Casimir bounds for a Heisenberg magnet on a graph of six sites and eight bonds

Site i has spin sᵢ and spin vector Sᵢ (ħ = 1). Enclose the lowest eigenvalue E₀ of
  (a) H = S₁·S₂ + S₂·S₃ + S₂·S₄ + S₂·S₅ + S₂·S₆ + S₃·S₆ + S₄·S₅ + S₅·S₆, with all spins 1/2
  (b) H = S₁·S₂ + S₂·S₃ + S₂·S₄ + 2S₂·S₅ + 2S₂·S₆ + 2S₃·S₆ + 2S₄·S₅ + S₅·S₆, with all spins 1/2
  (c) H = 2S₁·S₂ + 2S₂·S₃ + 2S₂·S₄ + S₂·S₅ + S₂·S₆ + 2S₃·S₆ + 2S₄·S₅ + S₅·S₆, with spin 1/2 on sites 1 and 2; 5/2 on sites 3, 4, 5 and 6

Bounds are rounded outwards (lower ones down, upper ones up). Percentages come from the rounded numbers as printed.

(a) Giving each term its own lowest eigenvalue, E₀ ≥ −6. Larger blocks can do better, and the addition of angular momenta solves some of them.

If the spins of two groups of sites add up to p ≥ q, the scalar product of their spin vectors is at least −q(p + 1). Allowing stars (a site with some of its neighbours), write H as the sum of the left sides in
  S₄·S₅ ≥ −(1/2)·(3/2) = −3/4
  S₂·(S₁ + S₃ + S₄ + S₅ + S₆) ≥ −(1/2)·(7/2) = −7/4
  S₆·(S₃ + S₅) ≥ −(1/2)·2 = −1
So E₀ ≥ −7/2 = −3.5.

Over all pairs of a group with total spin S, Σ Sᵢ·Sⱼ = [S(S+1) − Σ sᵢ(sᵢ+1)]/2. Allowing fully connected groups, write H as the sum of the left sides in
  (2/3)S₁·S₂ ≥ −(2/3)·(1/2)·(3/2) = −1/2
  (1/3)S₂·(S₁ + S₃ + S₄) ≥ −(1/3)·(1/2)·(5/2) = −5/12
  (1/3)S₅·(S₄ + S₆) ≥ −(1/3)·(1/2)·2 = −1/3
  (1/3)S₆·(S₃ + S₅) ≥ −1/3
  (2/3)[S₂·S₃ + S₂·S₆ + S₃·S₆] ≥ (2/3)(3/4 − 3·(3/4))/2 = −1/2
  (2/3)[S₂·S₄ + S₂·S₅ + S₄·S₅] ≥ −1/2
  (1/3)[S₂·S₅ + S₂·S₆ + S₅·S₆] ≥ (1/3)(3/4 − 3·(3/4))/2 = −1/4
The shared terms add up: 2/3 + 1/3 = 1 for S₁·S₂, S₂·S₆, S₂·S₅; 1/3 + 2/3 = 1 for S₂·S₃, S₂·S₄, S₄·S₅, S₃·S₆; 1/3 + 1/3 + 1/3 = 1 for S₅·S₆. So E₀ ≥ −17/6 ≥ −2.8334. Allowing bipartite blocks (two groups with every bond between them) gains nothing.

For an upper bound, take −a + 3b, where a = (1,2)(3,4)(5,6), b = (1,2)(3,6)(4,5) are products of singlets (↑↓ − ↓↑)/√2. Between two of them, Sᵢ·Sⱼ is −3/4 or 3/4 times the overlap if their bonds link i to j in an odd or even number of steps, and otherwise 0. So
  ⟨a|H|a⟩ = (3/4)(−1 − 1) = −3/2
  ⟨a|b⟩ = −1/2, ⟨a|H|b⟩ = (−3/8)(−1 − 1 − 1 − 1) = 3/2
  ⟨b|H|b⟩ = (3/4)(−1 − 1 − 1) = −9/4
and ⟨H⟩ = [−3/2 − 6·(3/2) + 9·(−9/4)]/[1 − 6·(−1/2) + 9] = −123/52 ≤ −2.3653.

Hence −2.8334 ≤ E₀ ≤ −2.3653, a gap of 20% of the trial energy's depth below the spectrum's mean (at 0). Numerically (uncertified) E₀ ≈ −2.3660, so the lower bound has over 99% of the slack.

(b) Term by term, E₀ ≥ −9.

Allowing stars, write H as the sum of the left sides in
  S₃·S₆ ≥ −3/4
  S₄·S₅ ≥ −3/4
  S₂·(S₁ + S₃ + S₄ + S₅ + S₆) ≥ −7/4
  S₅·(S₂ + S₄) ≥ −1
  S₆·(S₂ + S₃ + S₅) ≥ −(1/2)·(5/2) = −5/4
Here 1 + 1 = 2 for S₃·S₆, S₄·S₅, S₂·S₅, S₂·S₆. So E₀ ≥ −11/2 = −5.5.

Allowing fully connected groups, write H as the sum of the left sides in
  (1/2)S₁·S₂ ≥ −(1/2)·(1/2)·(3/2) = −3/8
  (1/2)S₃·S₆ ≥ −3/8
  (1/2)S₄·S₅ ≥ −3/8
  (1/2)S₂·(S₁ + S₅ + S₆) ≥ −(1/2)·(1/2)·(5/2) = −5/8
  (1/2)S₅·(S₂ + S₄ + S₆) ≥ −5/8
  (1/2)S₆·(S₂ + S₃ + S₅) ≥ −5/8
  S₂·S₃ + S₂·S₆ + S₃·S₆ ≥ (3/4 − 3·(3/4))/2 = −3/4
  S₂·S₄ + S₂·S₅ + S₄·S₅ ≥ −3/4
Here 1/2 + 1/2 = 1 for S₁·S₂, S₅·S₆; 1/2 + 1/2 + 1 = 2 for S₃·S₆, S₄·S₅, S₂·S₅, S₂·S₆. So E₀ ≥ −9/2 = −4.5. Allowing bipartite blocks gains nothing.

For an upper bound, take 3a + b + c, where a = (1,2)(3,6)(4,5), b = (1,3)(2,6)(4,5), c = (1,4)(2,5)(3,6). So
  ⟨a|H|a⟩ = (3/4)(−1 − 2 − 2) = −15/4
  ⟨a|b⟩ = 1/2, ⟨a|H|b⟩ = (3/8)(−1 + 1 − 2 − 2 − 2) = −9/4
  ⟨a|c⟩ = 1/2, ⟨a|H|c⟩ = (3/8)(−1 + 1 − 2 − 2 − 2) = −9/4
  ⟨b|H|b⟩ = (3/4)(−2 − 2) = −3
  ⟨b|c⟩ = 1/4, ⟨b|H|c⟩ = (3/16)(−1 + 1 + 1 − 2 − 2 − 2 − 2 + 1) = −9/8
  ⟨c|H|c⟩ = (3/4)(−2 − 2) = −3
and ⟨H⟩ = [9·(−15/4) + 6·(−9/4) + 6·(−9/4) − 3 + 2·(−9/8) − 3]/[9 + 6·(1/2) + 6·(1/2) + 1 + 2·(1/4) + 1] = −138/35 ≤ −3.9428.

Hence −4.5 ≤ E₀ ≤ −3.9428, a gap of 14% of the trial energy's depth below the spectrum's mean (at 0). Numerically E₀ ≈ −3.9690, so the lower bound has 95% of the slack.

(c) Term by term, E₀ ≥ −223/4.

Allowing stars, write H as the sum of the left sides in
  S₃·S₆ ≥ −(5/2)·(7/2) = −35/4
  2S₄·S₅ ≥ −2·(5/2)·(7/2) = −35/2
  S₂·(S₁ + S₃ + S₄) ≥ −(1/2)·(13/2) = −13/4
  S₂·(S₁ + S₃ + S₄ + S₅ + S₆) ≥ −(1/2)·(23/2) = −23/4
  S₆·(S₃ + S₅) ≥ −(5/2)·6 = −15
Here 1 + 1 = 2 for S₃·S₆, S₁·S₂, S₂·S₃, S₂·S₄. So E₀ ≥ −201/4 = −50.25.

Allowing fully connected groups, write H as the sum of the left sides in
  S₁·S₂ ≥ −3/4
  S₃·S₆ ≥ −35/4
  S₂·(S₁ + S₃ + S₄) ≥ −13/4
  S₅·(S₄ + S₆) ≥ −15
  S₂·S₃ + S₂·S₆ + S₃·S₆ ≥ (3/4 − 3/4 − 2·(35/4))/2 = −35/4
  S₂·S₄ + S₂·S₅ + S₄·S₅ ≥ −35/4
Here 1 + 1 = 2 for S₁·S₂, S₃·S₆, S₂·S₃, S₂·S₄, S₄·S₅. So E₀ ≥ −181/4 = −45.25. Allowing bipartite blocks gains nothing.

For an upper bound, take the state with
  S₄ + S₆ (spin 5) and S₃ + S₅ (spin 5) coupled to spin 0, with scalar product −30
  the singlet S₁·S₂ = −3/4
In a group of sites at its largest spin p, Sᵢ acts as sᵢ/p times the group's spin, and an inner bond gives sᵢsⱼ. A bond between separate factors of the state gives ⟨Sᵢᶻ⟩⟨Sⱼᶻ⟩. This gives ⟨H⟩ = 2·(−3/4) + 2·(−15/2) + 2·(−15/2) − 15/2 = −39.

Hence −45.25 ≤ E₀ ≤ −39, a gap of 16% of the trial energy's depth below the spectrum's mean (at 0). Numerically E₀ ≈ −40.7538, so the lower bound has 72% of the slack.